Free energy of the Ising ferromagnet on the PtS net with two types of bond

The infinite PtS net has sites A, B, C and D in each cell (x,y,z). With a bare letter meaning cell 0, the bonds of type 1 are the translates of A–B, A–B(−1,0,0), B–C and B–C(0,−1,0); those of type 2 are the translates of A–D(0,0,−1), A–D(−1,0,−1), C–D and C–D(0,1,0). Each site has a spin + or −, and δᵢⱼ is 1 for equal spins and 0 otherwise. The Boltzmann weight has a factor 3^δᵢⱼ for each bond of type 1 and (4/3)^δᵢⱼ for each bond of type 2. Up to a shift of the energy's zero, that is H = −ΣJσᵢσⱼ with βJ₁ = 0.549 and βJ₂ = 0.144. Z sums these weights on a box of N sites with free boundaries. Bound p = lim (ln Z)/N, which is −βf per site.

Bounds are rounded outwards (lower ones down, upper ones up), and the gaps between them come from the printed numbers.

Give the states +, − independent probabilities (1/11, 10/11) on A and C; (1/33, 32/33) on B; (2/7, 5/7) on D. By Gibbs–Bogoliubov, p is at least any state's entropy plus its mean log weight, here 0.33583 + (107/121) ln 3 + (52/77) ln(4/3), so p ≥ 1.5016.

Order the sites by z, then y, then x, then letter, and write the weight as a product of one factor W per site, which depends on that site and on a few earlier ones, its shield. Summing over the last site turns its W into a number R(shield), and so on backwards, so each site multiplies Z by between min R and max R. Moving a positive factor from some sites in one W to their translates in another leaves p unchanged, and can make R more even. Each site is numbered 0, and its shield 1, 2, … is the first k of its list, but always includes those before the semicolon, with which it interacts.
A: B(−1,0,0), D(0,0,−1), D(−1,0,−1); C(0,−1,0), D(1,0,−1), C(1,−1,0), D(0,1,−1), D(1,1,−1), D(−1,1,−1), D(2,0,−1)
B: A, C(0,−1,0); D(1,0,−1), D(0,0,−1), C(1,−1,0), D(0,1,−1), D(1,1,−1), D(−1,1,−1), D(2,0,−1), C(−1,0,0)
C: B; D(0,1,−1), D(1,1,−1), D(−1,1,−1), C(0,−1,0), C(−1,0,0), D(0,2,−1), D(1,2,−1), D(−1,2,−1), D(−1,0,0)
D: C, C(0,−1,0); D(−1,0,0), C(1,−1,0), D(−2,0,0), D(0,−1,0), D(1,−1,0), D(−1,−1,0), D(2,−1,0), D(−2,−1,0)
Shield states are listed up to reversing all spins.

With nothing moved, only the sites that interact with site 0 matter.
A: W = 3^δ₀₁ · (4/3)^(δ₀₂ + δ₀₃), so R(+++) = 16/3 + 1 = 19/3, R(++−) = R(+−+) = 4 + 4/3 = 16/3, R(+−−) = 3 + 16/9 = 43/9.
B: W = 3^(δ₀₁ + δ₀₂), so R(++) = 9 + 1 = 10, R(+−) = 2×3 = 6.
C: W = 3^δ₀₁, and R = 3 + 1 = 4 always.
D: W = (4/3)^(δ₀₁ + δ₀₂), so R(++) = 16/9 + 1 = 25/9, R(+−) = 2×4/3 = 8/3.
Hence 43/9 × 6 × 4 × 8/3 ≤ e^(4p) ≤ 19/3 × 10 × 4 × 25/9, and 1.430 ≤ p ≤ 1.640.

At k = 3, move factors from 1,2 of A to 0,3 of B.
A: W = 3^δ₀₁ · (4/3)^(δ₀₂ + δ₀₃) · (6/7)^δ₁₂, so R(+++) = 32/7 + 6/7 = 38/7, R(++−) = 24/7 + 8/7 = 32/7, R(+−+) = 4 + 4/3 = 16/3, R(+−−) = 3 + 16/9 = 43/9.
B: W = 3^(δ₀₁ + δ₀₂) · (7/6)^δ₀₃, so R(+++) = 21/2 + 1 = 23/2, R(++−) = 9 + 7/6 = 61/6, R(+−+) = R(+−−) = 7/2 + 3 = 13/2.
C: W = 3^δ₀₁, and R = 3 + 1 = 4 always.
D: W = (4/3)^(δ₀₁ + δ₀₂), so R(+++) = R(++−) = 16/9 + 1 = 25/9, R(+−+) = R(+−−) = 2×4/3 = 8/3.
Hence 32/7 × 13/2 × 4 × 8/3 ≤ e^(4p) ≤ 38/7 × 23/2 × 4 × 25/9, and 1.439 ≤ p ≤ 1.636.

At k = 4, move factors from 1,3 of A to 0,4 of B; 2,3 of A to 0,3 of D; 1,2 of B to 0,4 of A; 1,4 of B to 0,2 of A and 2,4 of B to 0,2 of C.
A: W = 3^δ₀₁ · (4/3)^(δ₀₂ + δ₀₃) · (7/8)^δ₁₃ · (10/11)^δ₂₃ · (5/3)^δ₀₄ · (17/16)^δ₀₂, so R(++++) = 1645/198, R(+++−) = 35/6, R(++−+) = 85/12 + 4/3 = 101/12, R(++−−) = 233/36, R(+−++) = 679/96, R(+−+−) = 7/2 + 595/288 = 1603/288, R(+−−+) = 620/99, R(+−−−) = 1660/297.
B: W = 3^(δ₀₁ + δ₀₂) · (8/7)^δ₀₄ · (3/5)^δ₁₂ · (16/17)^(δ₁₄ + δ₂₄), so R(++++) = R(++−+) = 5.467 + 0.531 = 5.998, R(+++−) = R(++−−) = 5.400 + 0.686 = 6.086, and otherwise R = 6.050.
C: W = 3^δ₀₁ · (17/16)^δ₀₂, so R(+−++) = R(+−+−) = R(+−−+) = R(+−−−) = 3 + 17/16 = 65/16, and otherwise R = 67/16.
D: W = (4/3)^(δ₀₁ + δ₀₂) · (11/10)^δ₀₃, so R(++++) = R(+++−) = 88/45 + 1 = 133/45, R(++−+) = R(++−−) = 16/9 + 11/10 = 259/90, and otherwise R = 14/5.
Hence, rounding outwards, 1603/288 × 5.998 × 65/16 × 14/5 ≤ e^(4p) ≤ 101/12 × 6.086 × 67/16 × 133/45, and 1.484 ≤ p ≤ 1.613.

Next, arbitrary moved factors are optimized for each side separately, the lower one by a local search. The upper bound is then the Markov entropy decomposition, which replaces the entropy per site by that of a site given its shield. Gaps are relative to Δ = p − 1.3863, the gain over uniformly random states, which is 0.161 at the midpoint of the best bounds.
k | shield states | p ≥ | p ≤ | gap/Δ | time
1 | 9 | 1.517 | 1.640 | 76% | 0.2 s
2 | 10 | 1.517 | 1.640 | 76% | 0.2 s
3 | 16 | 1.519 | 1.625 | 66% | 0.2 s
4 | 32 | 1.526 | 1.588 | 39% | 0.2 s
6 | 128 | 1.532 | 1.568 | 22% | 0.5 s
8 | 512 | 1.533 | 1.562 | 18% | 1 s
10 | 2,048 | 1.535 | 1.560 | 16% | 8 s

The Bethe approximation, 1.5404, is not excluded by the bounds. At k = 8, the upper bound is 1.640 with nothing moved, no better with one-site factors, 1.564 with pairs, no better with triples and 1.562 with four-site factors, as with all factors.

The local distribution that attains the k = 10 upper bound has, uncertified, ⟨δᵢⱼ⟩ = 0.809 on type 1 and ⟨δᵢⱼ⟩ = 0.625 on type 2, against 0.884 and 0.675 in the product state. With the weight (4/3)^(δᵢⱼ) changed to w^(δᵢⱼ), the bounds on p are these.
w | product state ≥ | k = 8 ≥ | k = 8 ≤
11/10 | 1.382 | 1.425 | 1.450
6/5 | 1.433 | 1.472 | 1.499
5/4 | 1.458 | 1.495 | 1.523
4/3 | 1.501 | 1.533 | 1.562
3/2 | 1.586 | 1.610 | 1.640
5/3 | 1.669 | 1.688 | 1.716
5/2 | 2.034 | 2.038 | 2.053